Enclosing the natural occupation numbers of cyanamide

Cyanamide, CH₂N₂, has the SMILES NC#N, whose order numbers its heavy atoms. The conformer taken has these (x, y, z) in Å and their images under x → −x: N1 (0, −0.21, 0.58), C2 (0, −0.05, −0.76), N3 (0, 0.02, −1.92), H on N1 (−0.84, 0.12, 1.05). Ĥ is the Coulomb Hamiltonian of 14 electrons (8 more are frozen) in 10 orbitals: 5a′² 6a′² 1a″² 7a′² 8a′² 2a″² 9a′² of Hartree–Fock (RHF) in cc-pVDZ, and the lowest 3 of the 6 virtual combinations closest to the STO-3G space. Its rounded integrals define a finite-basis problem, not the continuum one. Energies are in mEh, with totals counted from E(RHF) = −147.924 Eh. The Fock levels are 5a′ −1186 (44% on N3), 6a′ −790 (53% on N1), 1a″ −732 (56% on N1), 7a′ −571 (49% on N1), 8a′ −550 (85% on N3), 2a″ −458 (51% on N3), 9a′ −411 (48% on N3), 3a″ 307, 10a′ 342 (52% on C2) and 11a′ 472 (36% on N1). Percentages are uncertified weights of orbitals on atoms and, below, of vectors in excitations i → a of the RHF determinant (only the largest are listed).

ψ is the lowest of 2528 ¹A′ states (in Cs), and n₁ ≥ … ≥ n₁₀ are the eigenvalues of its spin-summed one-electron density matrix. Given sharp floors L under its energy and β under the next level, bound them from the energies E and occupations of trial states φ: configuration interaction truncated by excitation rank. Bounds are rounded outwards. Widths are taken from the printed bounds; other table entries, intermediate steps and diagnostics use unrounded values.

As an exception, sums of occupations come from their rounded bounds. The margin (±) from Weyl's inequality is rounded up.

The second ¹A′ level (49% 9a′ → 10a′), rounded down, is β = 307. A verified Cholesky factorization of Ĥ − β plus a rank-one term proves that only ψ lies below it (this step needs the whole matrix, and is not timed below). A converged Temple bound gives L ≈ −86.625. By Eckart, the angle between φ and ψ has sin²θ ≤ (E − L)/(β − L). Half of any orbital's occupation is a probability, sin²α, and no measurement separates two states by more than their angle, so α moves by at most θ. By min–max this holds for each n_k.

CISD lies 4.4218 above L, so θ ≤ arcsin √(4.4218/393.625) ≈ 0.1062. Its n₈ = 0.0495 has α = 0.1579, so ψ's lies between 2 sin²(0.1579 − θ) and 2 sin²(0.1579 + θ), in [0.005, 0.137]. Its n₇ = 1.9540 has α = 1.4186, so ψ's lies between 2 sin²(1.4186 − θ) and 2 sin²(1.4186 + θ), in [1.869, 1.996]. Weyl's inequality with the trace distance gives only n₈ = 0.0495 ± 0.212, which does not even prove it positive. The last column divides by the uncertified true n₈ = 0.0571.
φ | dimension | ms to find φ | E − L | θ ≤ | true θ (uncertified) | n₇ of φ | of ψ | n₈ of φ | of ψ | width/n₈
RHF | 1 | <0.1 | 86.6 | 0.489 | 0.25 | 2 | [1.559, 2] | 0 | [0, 0.441] | 7.7
CISD | 136 | 1 | 4.42 | 0.107 | 0.046 | 1.9540 | [1.869, 1.996] | 0.0495 | [0.005, 0.137] | 2.3
CISDT | 604 | 19 | 3.23 | 0.0907 | 0.040 | 1.9533 | [1.883, 1.993] | 0.0507 | [0.009, 0.123] | 2.0
CISDTQ | 1528 | 340 | 0.0785 | 0.0142 | 0.0050 | 1.9473 | [1.937, 1.956] | 0.0569 | [0.047, 0.067] | 0.35
CISDTQ5 | 2268 | 1100 | 0.0113 | 0.00536 | 0.0017 | 1.9471 | [1.9436, 1.9506] | 0.0570 | [0.0535, 0.0607] | 0.13

With CISDTQ5's θ ≤ 0.00536:
occupation | φ's natural orbital | in φ | α | in ψ
n₁ | 96% 1a″ | 1.9980 | 1.5391 | [1.9972, 1.9987]
n₂ | 80% 5a′ | 1.9976 | 1.5361 | [1.9967, 1.9983]
n₃ | 61% 6a′ | 1.9970 | 1.5318 | [1.9960, 1.9978]
n₄ | 37% 7a′ | 1.9952 | 1.5216 | [1.9940, 1.9962]
n₅ | 69% 8a′ | 1.9916 | 1.5058 | [1.9901, 1.9930]
n₆ | 73% 9a′ | 1.9491 | 1.4106 | [1.9456, 1.9525]
n₇ | 96% 2a″ | 1.9471 | 1.4075 | [1.9436, 1.9506]
n₈ | 100% 3a″ | 0.0570 | 0.1697 | [0.0535, 0.0607]
n₉ | 98% 10a′ | 0.0562 | 0.1684 | [0.0526, 0.0598]
n₁₀ | 98% 11a′ | 0.0112 | 0.0750 | [0.0096, 0.0130]

The weak occupations, from n₈ on, add up to [0.115, 0.134], while 14 less the others gives [0.112, 0.137]. Between 0.02 and 1.98, a common rule for choosing active orbitals, lie n₆ to n₉, and provably no others. Lowering L by 0.1 would widen n₈ to [0.046, 0.069], by 1 to [0.028, 0.096] and by 10 to [0.0002, 0.2074].

Varying C2–N3 (moving its two sides rigidly), with new orbitals, CISDTQ5 gives:
C2–N3 | E − L | β − L | θ ≤ | n₇ of φ | of ψ | n₈ of φ | of ψ
1.00 Å | 0.00542 | 518 | 0.00324 | 1.9687 (9a′) | [1.9670, 1.9703] | 0.0359 (10a′) | [0.0342, 0.0377]
1.16 Å | 0.0113 | 394 | 0.00536 | 1.9471 (2a″) | [1.9436, 1.9506] | 0.0570 (3a″) | [0.0535, 0.0607]
1.30 Å | 0.0307 | 314 | 0.00990 | 1.9211 (2a″) | [1.913, 1.929] | 0.0835 (3a″) | [0.075, 0.092]
1.40 Å | 0.0782 | 268 | 0.0171 | 1.8991 (2a″) | [1.883, 1.914] | 0.1056 (3a″) | [0.090, 0.122]

So n₈ rises at each step up to 1.30 Å.